Anisotropic chiral Rabi model with a Stark term and a cross-Kerr term: bounds on ⟨a†a⟩

A doublet (σz = ±1, σ₊ = σ₋† = |↑⟩⟨↓|) couples to untruncated oscillators a and b. In units of a's quantum,
H = a†a + b†b + 1.5σz − 0.1σz a†a + 0.05a†a b†b + 0.8(aσ₊ + a†σ₋) + 1.5(b†σ₊ + bσ₋).
Enclose ⟨a†a⟩ in the lowest of the states that H connects to |0,0,↓⟩ (no quanta in a, none in b).

Bounds are rounded outwards (lower ones down, upper ones up), and pivots are rounded down. Widths come from the printed numbers.

aσ₊ annihilates |0,0,↓⟩, and b†σ₊ and a†σ₋ alternately generate |0,0,↓⟩, |0,1,↑⟩, |1,1,↓⟩, |1,2,↑⟩, |2,2,↓⟩, …. In this chain d(n) = ⟨n|H|n⟩ and β(n) = ⟨n−1|H|n⟩², counting sites from 0.
|j,j,↓⟩: d(2j) = j + j − 1.5 + 0.1j + 0.05j² = 0.05j² + 2.1j − 1.5, β(2j) = 0.64j.
|j,j+1,↑⟩: d(2j+1) = j + (j+1) + 1.5 − 0.1j + 0.05j(j+1) = 0.05j² + 1.95j + 2.5, β(2j+1) = 2.25(j+1).
Thus d = −1.5, 2.5, 0.65, 4.5, 2.9, 6.6, 5.25, 8.8, … and β = 0, 2.25, 0.64, 4.5, 1.28, 6.75, 1.92, 9, ….

The lowest state is a trial state for H + εa†a, whose lowest level therefore obeys E(ε) ≤ E(0) + ε⟨a†a⟩. So E(0) is needed from above, and E(±ε) from below. The state ψ = (200, −71, 29, −10, 3, −1) has Σψ² = 45992 and Σdψ² = −60000 + 12602.5 + 546.65 + 450 + 26.1 + 6.6 = −46368.15, and the links subtract 2(14200√2.25 + 2059√0.64 + 290√4.5 + 30√1.28 + 3√6.75) ≥ 47208.2, so ⟨H⟩ ≤ (−46368.15 − 47208.2)/45992 ≤ −2.0346. Its own value of a†a, (841 + 100 + 18 + 2)/45992 ≈ 0.0209, is no bound.

For ε = 0.05, d(2j) = 0.05j² + 2.15j − 1.5 and d(2j+1) = 0.05j² + 2j + 2.5. For any weight q > 0, a link can lower the energy by at most qψ(n)² + (β/q)ψ(n−1)², by a completed square. So H ≥ diag R, with R(n) = d(n) − q(n) − β(n+1)/q(n+1) and q(0) = 0. The weights q(2j) = 2j and q(2j+1) = 2.5(j+1) give
R(2j) = 0.05j² + 2.15j − 1.5 − 2j − 0.9 = 0.05j² + 0.15j − 2.4,
R(2j+1) = 0.05j² + 2j + 2.5 − 2.5(j+1) − 0.32 = 0.05j² − 0.5j − 0.32.
Beyond site 15, R(n) ≥ R(17) = −1.12 ≥ x = −2.0338, so there the pivots of H − x, eliminated inwards by p(n) = d(n) − x − β(n+1)/p(n+1), are at least q(n). From q(16) = 16, rounding down:
p(15): 20.9838 − 5.12/16 → 20.6638
p(14): 18.0338 − 18/20.6638 → 17.1627
p(13): 18.3338 − 4.48/17.1627 → 18.0727
p(12): 15.2338 − 15.75/18.0727 → 14.3623
p(11): 15.7838 − 3.84/14.3623 → 15.5164
p(10): 12.5338 − 13.5/15.5164 → 11.6637
p(9): 13.3338 − 3.2/11.6637 → 13.0594
p(8): 9.9338 − 11.25/13.0594 → 9.0723
p(7): 10.9838 − 2.56/9.0723 → 10.7016
p(6): 7.4338 − 9/10.7016 → 6.5928
p(5): 8.7338 − 1.92/6.5928 → 8.4425
p(4): 5.0338 − 6.75/8.4425 → 4.2342
p(3): 6.5838 − 1.28/4.2342 → 6.2814
p(2): 2.7338 − 4.5/6.2814 → 2.0173
p(1): 4.5338 − 0.64/2.0173 → 4.2165
p(0): 0.5338 − 2.25/4.2165 → 0.0001
All are positive, so E(0.05) ≥ −2.0338.

For ε = −0.05, d(2j) = 0.05j² + 2.05j − 1.5 and d(2j+1) = 0.05j² + 1.9j + 2.5. The same q gives R(2j) = 0.05j² + 0.05j − 2.4 and R(2j+1) = 0.05j² − 0.6j − 0.32. Beyond site 15, R(n) ≥ R(17) = −1.92 ≥ x = −2.0359, and from q(16) = 16:
p(15): 20.2859 − 5.12/16 → 19.9659
p(14): 17.3359 − 18/19.9659 → 16.4343
p(13): 17.7359 − 4.48/16.4343 → 17.4632
p(12): 14.6359 − 15.75/17.4632 → 13.734
p(11): 15.2859 − 3.84/13.734 → 15.0063
p(10): 12.0359 − 13.5/15.0063 → 11.1362
p(9): 12.9359 − 3.2/11.1362 → 12.6485
p(8): 9.5359 − 11.25/12.6485 → 8.6464
p(7): 10.6859 − 2.56/8.6464 → 10.3898
p(6): 7.1359 − 9/10.3898 → 6.2696
p(5): 8.5359 − 1.92/6.2696 → 8.2296
p(4): 4.8359 − 6.75/8.2296 → 4.0156
p(3): 6.4859 − 1.28/4.0156 → 6.1671
p(2): 2.6359 − 4.5/6.1671 → 1.9062
p(1): 4.5359 − 0.64/1.9062 → 4.2001
p(0): 0.5359 − 2.25/4.2001 → 0.0001
So E(−0.05) ≥ −2.0359.

Hence ⟨a†a⟩ ≥ (−2.0338 + 2.0346)/0.05 = 0.016 and ⟨a†a⟩ ≤ (−2.0346 + 2.0359)/0.05 = 0.026. With more digits in the energies, and ⟨a†a⟩ ≈ 0.0208 as the scale:
last site kept | ε | lower | upper | width/⟨a†a⟩
7 | ±0.1 | 0.01 | 3.86 | 185
7 | ±0.01 | 0.02071 | 0.02098 | 0.013
7 | ±0.001 | 0.020815 | 0.020878 | 0.0030
15 | ±0.1 | 0.01 | 2.86 | 137
15 | ±0.01 | 0.02071 | 0.02098 | 0.013
15 | ±0.001 | 0.020833 | 0.020860 | 0.0013
17 | ±0.1 | 0.01 | 0.86 | 41
17 | ±0.01 | 0.02071 | 0.02098 | 0.013
17 | ±0.001 | 0.020833 | 0.020860 | 0.0013

The curvature −E″(0) ≈ 0.026 adds about 0.026|ε| to the width at small ε, while errors in the energies are divided by |ε|. From the row with last site 17 and ε = ±0.001, 0.020833 ≤ ⟨a†a⟩ ≤ 0.020860.